How low can the lattice energy of rigid-ion YVS₄ be, over all crystal structures?

Ions are modelled as classical hard spheres with central point charges: Y³⁺ of radius 0.9 Å, V⁵⁺ of radius 0.45 Å and S²⁻ of radius 1.85 Å. Two ions that don't overlap have the energy Z_i Z_j/r, with r in Å, so the unit is e²/(4πε₀ Å), about 14.4 eV. The radii only define a model, which needn't reproduce a real compound. Bound E₀, the infimum of the Ewald energy per formula unit over all periodic arrangements with the composition YVS₄, at any density and with any cell.

Bounds are rounded outwards (lower ones down, upper ones up). Gaps come from the printed bounds.

Onsager spreads each charge over its ion's surface. By Newton's theorem no pair energy changes, and the total with the self-energies Z²/(2R) is a nonnegative field energy. So E₀ ≥ −(9/0.9 + 25/0.45 + 16/1.85)/2 ≈ −(10 + 55.5556 + 8.6486)/2 ≥ −37.2. Shells of like sign may overlap, since that only lowers their repulsion. So the cations' shells can grow by δ if the anions' shrink by δ. The best δ solves 9/(0.9 + δ)² + 25/(0.45 + δ)² = 16/(1.85 − δ)², and δ = 0.88 gives E₀ ≥ −(9/1.78 + 25/1.33 + 16/0.97)/2 ≈ −(5.0562 + 18.797 + 16.4948)/2 ≥ −20.18.

The contact distances are Y–Y 1.8, Y–V 1.35, Y–S 2.75, V–V 0.9, V–S 2.3, S–S 3.7, and the radius ratios are 0.49 and 0.24. Each structure type (or its antitype) below has its free parameters tuned within a range and is shrunk until ions touch. Only the nearest shells are listed.
type | S around Y | S around V | touching, to 0.5% | volume (Å³) | E, at most
zircon (c/a = 1) | 4 at 2.75, 4 at 3.59 | 4 at 2.30, 4 at 4.45 | Y–S, V–S, S–S | 178 | −15.02
TlAlF₄ (c/a = 1.71) | 8 at 4.14, 8 at 5.18 | 6 at 2.62, 16 at 5.85 | S–S | 245 | −13.53
The first is I4₁/amd (origin choice 1) with a = 8.937 and c/a = 0.995, Y at (0, 0, 0), V at (0, 0, 1/2), S at (0, 0.207, 0.346).
The zircon type lies 5.16 above the better smearing bound. No shells overlap in it, so all of that is field energy.

More generally, replace each pair energy by a smooth h_ij(r) that is no larger beyond contact. If the matrix of Fourier transforms ĥ_ij(k) is positive semidefinite, the sum of h over all pairs and self-pairs is a sum of squares over k, so E₀ ≥ −[h_YY(0) + h_VV(0) + 4h_SS(0)]/2. A semidefinite program takes h_ij as a Gaussian-smoothed pair energy plus a polynomial in r² times a Gaussian, and interval arithmetic verifies it. Its dual is the relaxed optimum, a set of neighbour shells (uncertified, and counted only above 0.02 neighbours) that no crystal need have. Gaps are relative to the best lattice energy found.
method | S touching Y | S touching V | h_YY(0), h_VV(0), h_SS(0) | lower bound | gap | seconds (per Gaussian width)
ionic radii | – | – | 10.000, 55.556, 2.162 | −37.2 | 148% | –
shifted radii | – | – | 5.056, 18.797, 4.124 | −20.18 | 34% | –
degree 3 | 4.08 | 6.73 | 3.877, 13.280, 4.063 | −16.71 | 11% | 1.6
degree 7 | 3.62 | 6.2 | 3.816, 13.055, 3.906 | −16.25 | 8.2% | 4.4
degree 15 | 3.6 | 6.13 | 3.822, 13.093, 3.877 | −16.22 | 8.0% | 5.3
degree 23 | 3.6 | 6.13 | 3.822, 13.093, 3.876 | −16.21 | 7.9% | 9.0
So −16.21 ≤ E₀ ≤ −15.02.

nearest shells | relaxed optimum | zircon type
Y around Y | 1.79 at 5.24, 5.36 at 6.41 | 4 at 4.99, 8 at 7.73
V around Y | 3.74 at 4.83, 1.57 at 7.69 | 2 at 4.45, 4 at 4.99
S around Y | 3.6 at 2.75, 13.3 at 5.35 | 4 at 2.75, 4 at 3.59
V around V | 6.69 at 4.42, 5.85 at 5.44 | 4 at 4.99, 8 at 7.73
S around V | 6.13 at 2.30, 27.1 at 4.91 | 4 at 2.30, 4 at 4.45
S around S | 12.3 at 3.70, 14 at 5.69 | 1 at 3.70, 2 at 3.79
Without the hard cores between like charges, the bound falls to −18.08, and the optimum has S–S pairs at 2.58.